Three-index conditions on a few orbitals: quartet CrS⁺, (9e, 9o)

The bond length is set to 2.05 Å. H is the Coulomb Hamiltonian of 9 electrons in the 9 natural orbitals of a ⁴A₂ CASSCF/def2-SVP solution, with 15 inner orbitals (9 a₁, 3 b₁, 3 b₂) kept full. This finite model is defined by its integrals in double precision, and its lower bounds say nothing about the continuum.

Orbitals (C2v labels; main atomic weights):
1 (a₁): σ; S 3p 83%, Cr 3d 10%
2 (b₁), 3 (b₂): π; S 3p 64%, Cr 3d 35%
4 (a₁): σ on Cr; Cr 3d 83%, Cr 4s 10%
5 (a₁), 6 (a₂): Cr 3dδ
7 (b₁), 8 (b₂): π*; Cr 3d 64%, S 3p 35%
9 (a₁): σ*; Cr 4s 62%, S 3p 7%, non-valence 24%

The determinant Φ with occupations |222111000⟩ and unpaired spins up lies at −1440.1696 hartree. E is H's lowest quartet eigenvalue, in millihartree (mEh) from there, and −E will be called the correlation energy. On which orbitals must T1 and T2′ be imposed to mend the DQG lower bound?

Energy bounds are rounded outwards (lower ones down, upper ones up). The gaps and percentages that follow come from the printed numbers.

⟨H⟩ is linear in the one- and two-electron density matrices (the moments), so its minimum under conditions that every state obeys is a lower bound, here certified in interval arithmetic. The minimizing moments are called the optimum. With annihilators a, occupations n = a†a and their total N, ⟨B†B⟩ ≥ 0 for any linear combination B of monomials aa (D), a†a† (Q) or a†a (G). For aaa (T1) or a†aa (T2), the three-electron terms cancel in ⟨B†B + BB†⟩ ≥ 0. T2′ is ⟨B†B + CC†⟩ ≥ 0, where C is of type a†aa and B adds single annihilators to it. With S_z = S = 3/2, the sum rules are ⟨X(N↑ − 6)⟩ = ⟨X(N↓ − 3)⟩ = ⟨XS₊⟩ = 0 for X = 1 or a†a.

Full CI (1,472 ⁴A₂ functions) gives a state Ψ with the leading weights |222111000⟩ 0.618, |212111100⟩ 0.090, |221111010⟩ 0.090, |211111110⟩ 0.047, |202111200⟩ 0.044, |220111020⟩ 0.044 and occupations 1.952, 1.716, 1.716, 1.004, 1.000, 1.000, 0.285, 0.285, 0.043. Ψ proves E ≤ −217.68 and is numerically exact, so a lower bound's gap to that is its own slack. DQG gives E ≥ −241.3 in 1.8 s, a gap of 23.62 mEh, or 11% of the correlation energy.

Restricted to k orbitals, T1 and T2′ are matrices with one row for each operator, or C(2k,3) + 2k C(2k,2) + 2k rows. The DQG optimum, with (uncertified) occupations 1.942, 1.670, 1.670, 0.981, 0.994, 0.994, 0.349, 0.349, 0.053, violates them by over 10⁻⁵ on 11 of the 36 pairs, 64 of the 84 triples and 122 of the 126 quadruples of orbitals. An eigenvalue is the least value of a condition's mean square over B with coefficients of norm 1. Each line below adds the conditions on one of the most violated sets to DQG, or on all sets of a size at once, as separate matrices.
orbitals | rows | lowest eigenvalue | E ≥ | DQG gap closed
{2,7} | 32 | −0.0043 | −241.3 | 0%
{3,8} | 32 | −0.0043 | −241.3 | 0%
{2,3,7} | 116 | −0.0079 | −241.2 | 0.4%
{2,3,8} | 116 | −0.0079 | −241.2 | 0.4%
{2,4,7} | 116 | −0.0049 | −241.3 | 0%
{2,3,7,8} | 288 | −0.025 | −239.9 | 5.9%
{2,4,5,7} | 288 | −0.0084 | −241.2 | 0.4%
{3,4,5,8} | 288 | −0.0084 | −241.2 | 0.4%
{2,3,4,7} | 288 | −0.0079 | −241.2 | 0.4%
all pairs | 1152 | – | −241.2 | 0.4%

Now grow the best of those quadruples, 2, 3 [π] and 7, 8 [π*], by adding each time the orbital that exposes the lowest eigenvalue. The DQG optimum violates T1 on the set. Take B₁ = a₈↓a₃↑a₂↓ and B₂ = a₈↓a₃↓a₂↑ (braces are anticommutators).
rounded mean of | Ψ | DQG
{B₁†, B₁} = n₂↓n₃↑n₈↓ + (1−n₂↓)(1−n₃↑)(1−n₈↓) = 1 − n₂↓ − n₃↑ − n₈↓ + n₂↓n₃↑ + n₂↓n₈↓ + n₃↑n₈↓ | 0.054 | 0.053
{B₂†, B₂} = n₂↑n₃↓n₈↓ + (1−n₂↑)(1−n₃↓)(1−n₈↓) | 0.012 | 0.010
{B₁†, B₂} = [n₈↓ + (1−n₈↓)]a†₂↓a†₃↑a₃↓a₂↑ = a†₂↓a†₃↑a₃↓a₂↑ | −0.017 | −0.030
In the last column the cross term's size exceeds the Cauchy–Schwarz limit √(0.053×0.010) = 0.023. For B = B₁ + 2B₂, ⟨B†B + BB†⟩ = 0.053 + 4×0.010 − 4×0.030 = −0.027, against 0.034 in Ψ.
The DQG optimum violates T2′ on the set. Take B₁ = a†₂↑a₈↓a₈↑, B₂ = a†₇↑a₈↑a₃↓ and B₃ = a†₇↑a₈↓a₃↑.
rounded mean of | Ψ | DQG
{B₁†, B₁} = (1−n₂↑)n₈↑n₈↓ + n₂↑(1−n₈↑)(1−n₈↓) = n₂↑ − n₂↑n₈↑ − n₂↑n₈↓ + n₈↑n₈↓ | 0.690 | 0.637
{B₂†, B₂} = n₃↓(1−n₇↑)n₈↑ + (1−n₃↓)n₇↑(1−n₈↑) | 0.088 | 0.111
{B₃†, B₃} = n₃↑(1−n₇↑)n₈↓ + (1−n₃↑)n₇↑(1−n₈↓) | 0.026 | 0.013
{B₁†, B₂} = [n₈↑ + (1−n₈↑)]a†₇↑a†₈↓a₃↓a₂↑ = a†₇↑a†₈↓a₃↓a₂↑ | −0.123 | −0.146
{B₁†, B₃} = −[n₈↓ + (1−n₈↓)]a†₇↑a†₈↑a₃↑a₂↑ = −a†₇↑a†₈↑a₃↑a₂↑ | 0.048 | 0.082
{B₂†, B₃} = [(1−n₇↑) + n₇↑]a†₃↓a†₈↑a₈↓a₃↑ = a†₃↓a†₈↑a₈↓a₃↑ | 0.012 | 0.014
For B = B₁ + B₂ − 4B₃, the last column gives ⟨B†B + BB†⟩ = 0.637 + 0.111 + 16×0.013 − 2×0.146 − 8×0.082 − 8×0.014 = −0.104, against 0.468 in Ψ. With 288 rows on {2,3,7,8} (1.3 s), E ≥ −239.9: 5.9% of the DQG gap is closed.

Adding orbital 1, 4, 5, 6 or 9 would expose an eigenvalue of −0.0027, −0.0098, −0.0082, −0.0082 or −0.0044, so 4 [σ on Cr] is next. The previous optimum violates T1 on the enlarged set. Take B₁ = a₇↑a₄↓a₄↑, B₂ = a₄↓a₄↑a₂↑ and B₃ = a₇↓a₇↑a₂↑.
rounded mean of | Ψ | optimum
{B₁†, B₁} = n₄↑n₄↓n₇↑ + (1−n₄↑)(1−n₄↓)(1−n₇↑) = 1 − n₄↑ − n₄↓ − n₇↑ + n₄↑n₄↓ + n₄↑n₇↑ + n₄↓n₇↑ | 0.0052 | 0.0161
{B₂†, B₂} = n₂↑n₄↑n₄↓ + (1−n₂↑)(1−n₄↑)(1−n₄↓) | 0.0086 | 0.0085
{B₃†, B₃} = n₂↑n₇↑n₇↓ + (1−n₂↑)(1−n₇↑)(1−n₇↓) | 0.0010 | 0.0025
{B₁†, B₂} = [n₄↑n₄↓ − (1−n₄↑)(1−n₄↓)]a†₇↑a₂↑ = −(1 − n₄↑ − n₄↓)a†₇↑a₂↑ | 0.0019 | 0.0113
{B₁†, B₃} = −[n₇↑ + (1−n₇↑)]a†₄↑a†₄↓a₇↓a₂↑ = −a†₄↑a†₄↓a₇↓a₂↑ | −0.0005 | −0.0025
{B₂†, B₃} = [n₂↑ + (1−n₂↑)]a†₄↑a†₄↓a₇↓a₇↑ = a†₄↑a†₄↓a₇↓a₇↑ | −0.0004 | 0.0017
For B = B₁ − B₂ + B₃, the last column gives ⟨B†B + BB†⟩ = 0.0161 + 0.0085 + 0.0025 − 2×0.0113 − 2×0.0025 − 2×0.0017 = −0.0039, against 0.0108 in Ψ. With 580 rows on {2,3,4,7,8} (1.9 s), E ≥ −239.4: 8.0% of the DQG gap is closed.

Adding orbital 1, 5, 6 or 9 would expose an eigenvalue of −0.0056, −0.011, −0.011 or −0.0099, so 5 [Cr 3dδ] is next. The previous optimum violates T1 on the enlarged set. For B = a₇↑a₅↓a₅↑, {B†, B} = n₅↑n₅↓n₇↑ + (1−n₅↑)(1−n₅↓)(1−n₇↑) = 1 − n₅↑ − n₅↓ − n₇↑ + n₅↑n₅↓ + n₅↑n₇↑ + n₅↓n₇↑ has the rounded mean 0.000 in Ψ, but −0.003 in that optimum.
The previous optimum violates T2′ on the enlarged set. Take B₁ = a†₅↑a₈↓a₂↓ and B₂ = a†₅↑a₃↓a₂↓.
rounded mean of | Ψ | optimum
{B₁†, B₁} = n₂↓(1−n₅↑)n₈↓ + (1−n₂↓)n₅↑(1−n₈↓) = n₅↑ − n₂↓n₅↑ + n₂↓n₈↓ − n₅↑n₈↓ | 0.1071 | 0.1173
{B₂†, B₂} = n₂↓n₃↓(1−n₅↑) + (1−n₂↓)(1−n₃↓)n₅↑ | 0.0206 | 0.0068
{B₁†, B₂} = [n₂↓(1−n₅↑) − (1−n₂↓)n₅↑]a†₈↓a₃↓ = (n₂↓ − n₅↑)a†₈↓a₃↓ | −0.0283 | −0.0336
In the last column the cross term's size exceeds the Cauchy–Schwarz limit √(0.1173×0.0068) = 0.0282. For B = B₁ + 3B₂, ⟨B†B + BB†⟩ = 0.1173 + 9×0.0068 − 6×0.0336 = −0.0231, against 0.1227 in Ψ. With 1,024 rows on {2,3,4,5,7,8} (2.9 s), E ≥ −238.5: 12% of the DQG gap is closed.

Adding orbital 1, 6 or 9 would expose an eigenvalue of −0.0078, −0.023 or −0.011, so 6 [Cr 3dδ] is next. The previous optimum violates T1 on the enlarged set. Take B₁ = a₈↑a₇↑a₅↓ and B₂ = a₆↑a₅↓a₅↑.
rounded mean of | Ψ | optimum
{B₁†, B₁} = n₅↓n₇↑n₈↑ + (1−n₅↓)(1−n₇↑)(1−n₈↑) = 1 − n₅↓ − n₇↑ − n₈↑ + n₅↓n₇↑ + n₅↓n₈↑ + n₇↑n₈↑ | 0.6658 | 0.6293
{B₂†, B₂} = n₅↑n₅↓n₆↑ + (1−n₅↑)(1−n₅↓)(1−n₆↑) | 0.0008 | 0.0046
{B₁†, B₂} = −[n₅↓ + (1−n₅↓)]a†₇↑a†₈↑a₆↑a₅↑ = −a†₇↑a†₈↑a₆↑a₅↑ | 0.0164 | 0.0694
In the last column the cross term's size exceeds the Cauchy–Schwarz limit √(0.6293×0.0046) = 0.0538. For B = B₁ − 7B₂, ⟨B†B + BB†⟩ = 0.6293 + 49×0.0046 − 14×0.0694 = −0.1169, against 0.4754 in Ψ.
The previous optimum violates T2′ on the enlarged set. Take B₁ = a†₆↑a₈↓a₂↓ and B₂ = a†₆↑a₃↓a₂↓.
rounded mean of | Ψ | optimum
{B₁†, B₁} = n₂↓(1−n₆↑)n₈↓ + (1−n₂↓)n₆↑(1−n₈↓) = n₆↑ − n₂↓n₆↑ + n₂↓n₈↓ − n₆↑n₈↓ | 0.107 | 0.113
{B₂†, B₂} = n₂↓n₃↓(1−n₆↑) + (1−n₂↓)(1−n₃↓)n₆↑ | 0.021 | 0.001
{B₁†, B₂} = [n₂↓(1−n₆↑) − (1−n₂↓)n₆↑]a†₈↓a₃↓ = (n₂↓ − n₆↑)a†₈↓a₃↓ | −0.028 | −0.034
In the last column the cross term's size exceeds the Cauchy–Schwarz limit √(0.113×0.001) = 0.011. For B = B₁ + 3B₂, ⟨B†B + BB†⟩ = 0.113 + 9×0.001 − 6×0.034 = −0.082, against 0.128 in Ψ. With 1,652 rows on {2,3,4,5,6,7,8} (4.4 s), E ≥ −235.51: 25% of the DQG gap is closed.

Adding orbital 1 or 9 would expose an eigenvalue of −0.0080 or −0.012, so 9 [σ*] is next. With 2,496 rows on {2,3,4,5,6,7,8,9} (9.1 s), E ≥ −233.34: 34% of the DQG gap is closed.

Orbital 1 [σ] comes last. With 3,588 rows on {1,2,3,4,5,6,7,8,9} (23 s), E ≥ −223.13: 77% of the DQG gap is closed, and 5.45 mEh (2.5% of the correlation energy) is left.